Lower bounds from spin-reflection positivity for a nine-site piece of the square lattice in the Hubbard model

The sites, with one orbital each, lie on a square grid:

 1   2
 3   4   5   6
     7   8
     9

The 10 nearest-neighbour bonds are 1–2, 3–4–5–6, 7–8, 1–3, 2–4, 4–7, 5–8 and 7–9. The Hamiltonian is H = −t Σ hᵢⱼ + U Σ nᵢ↑nᵢ↓, where hᵢⱼ = Σσ (c†ᵢσ cⱼσ + h.c.) hops along a bond. Here t = 1 and U = 4, so energies are in units of t.

E(M) is the lowest energy of this finite lattice model with nine electrons and Sᶻ = M, that is, with total spin at least M. We certify these energies and the spin gap.

Bounds are rounded outwards (lower ones down, upper ones up), unless marked ≈. Differences and percentages come from the printed numbers.

Sites 1, 4, 6, 8 and 9 form one sublattice, against four in the other, and we start from half the difference, M = 1/2. Exchange particles and holes for the down spins, with a sign on one sublattice. A state becomes a 126×126 matrix W, indexed by the occupations a of five up electrons and b of five down holes. H acts as L(W) = TW + WT + D∘W, where T is the spinless hopping, ∘ multiplies entries, and D(a, b) = 20 − 4a·b. The cross term is minus a Gram matrix.

Replacing a Hermitian W by |W| can't raise that term and changes no other, so some lowest state has W₀ ⪰ 0 (Lieb). If W ≻ 0 and L(W) ⪰ eW, then E(1/2) tr(W₀W) = tr(W₀L(W)) ≥ e tr(W₀W). This matrix form of Barta's bound needs only 126×126 factorizations for 15,876 amplitudes. The one-electron levels are ±2.562, ±1.562, ±1 and 0 (three times). W = 1 has L(W) = 2T, so the lowest five give e ≈ 2×(−5.124) = −10.248. The best determinant found gives −4.36336 and a converged Lanczos vector −5.06344. Errors below are measured from the latter, as shares of the correlation energy between the two, 0.70008.

The matrix exp(−βT) is a projected spin-density-wave state, and multiplying its entries by exp(−gD), a Gutzwiller factor, keeps it positive. With tr W² = 1 and δ = 10⁻⁷ added to the diagonal, the largest e and the Rayleigh quotient bracket E(1/2) (a dash is below −100):

β | g = 0 | g = 0.05 | g = 0.1 | g = 0.2 | g = 0.3
0.3 | [−6.3, −4.12] | [−6.8, −3.7] | [−7.3, −3.3] | [−8.1, −2.4] | [−8.7, −1.7]
0.5 | [−18, −4.58] | [−6.3, −4.58] | [−6.2, −4.36] | [−7.1, −3.5] | [−8.0, −2.6]
0.7 | [−55, −4.38] | [−13.3, −4.73] | [−5.75, −4.76] | [−6.5, −4.18] | [−7.5, −3.2]
1.5 | [–, −3.2] | [−37, −4.13] | [−13.3, −4.68] | [−6.5, −4.82] | [−6.9, −4.12]
3 | [–, −2.6] | [−46, −3.6] | [−22, −4.36] | [−11.5, −4.78] | [−11.2, −4.26]
10 | [–, −2.5] | [–, −3.5] | [–, −4.28] | [–, −4.74] | [–, −4.25]

The best lower bound here, at β = 0.7 and g = 0.1, errs by 98%, and the best upper bound, at β = 1.5 and g = 0.2, by 35%. Lanczos vectors grown from W = 1 needn't be positive, so δ is tuned for their lower bounds.

steps | least eigenvalue of W | δ | E(1/2) ≥ | error | E(1/2) ≤ | error
4 | −0.006 | 0.03 | −6.46 | 199% | −4.602 | 66%
8 | −0.009 | 0.1 | −6.31 | 178% | −4.989 | 11%
12 | −9×10⁻⁴ | 0.01 | −6.63 | 224% | −5.041 | 3.2%
16 | 6×10⁻⁵ | 0.003 | −6.00 | 134% | −5.0560 | 1.1%
24 | 7×10⁻⁴ | 0.001 | −5.25 | 27% | −5.06297 | 0.067%
32 | 5×10⁻⁴ | 10⁻⁴ | −5.100 | 5.2% | −5.06343 | 0.0014%

After 88 Lanczos steps, W's eigenvalues begin 0.671, 0.442, 0.207, 0.207 and 0.193. With δ = 10⁻⁷ it proves −5.06346 ≤ E(1/2) ≤ −5.06344, in 0.09 s. Other sectors go the same way.

M | size of W | free electrons | E(M) ≥ | E(M) ≤ | E(M) − E(M − 1)
1/2 | 126 | −10.248 | −5.0635 | −5.0634 | –
3/2 | 84 | −10.248 | −4.8339 | −4.8338 | [0.2295, 0.2297]
5/2 | 36 | −8.248 | −3.8801 | −3.8800 | [0.9537, 0.9539]
7/2 | 9 | −5.124 | −2.5028 | −2.5027 | [1.3772, 1.3774]
9/2 | 1 | 0.000 | 0.0000 | 0.0000 | [2.5027, 2.5028]

So the ground state is a doublet, and the lowest state of higher spin is 0.2295 to 0.2297 above it, against 0.000 for free electrons.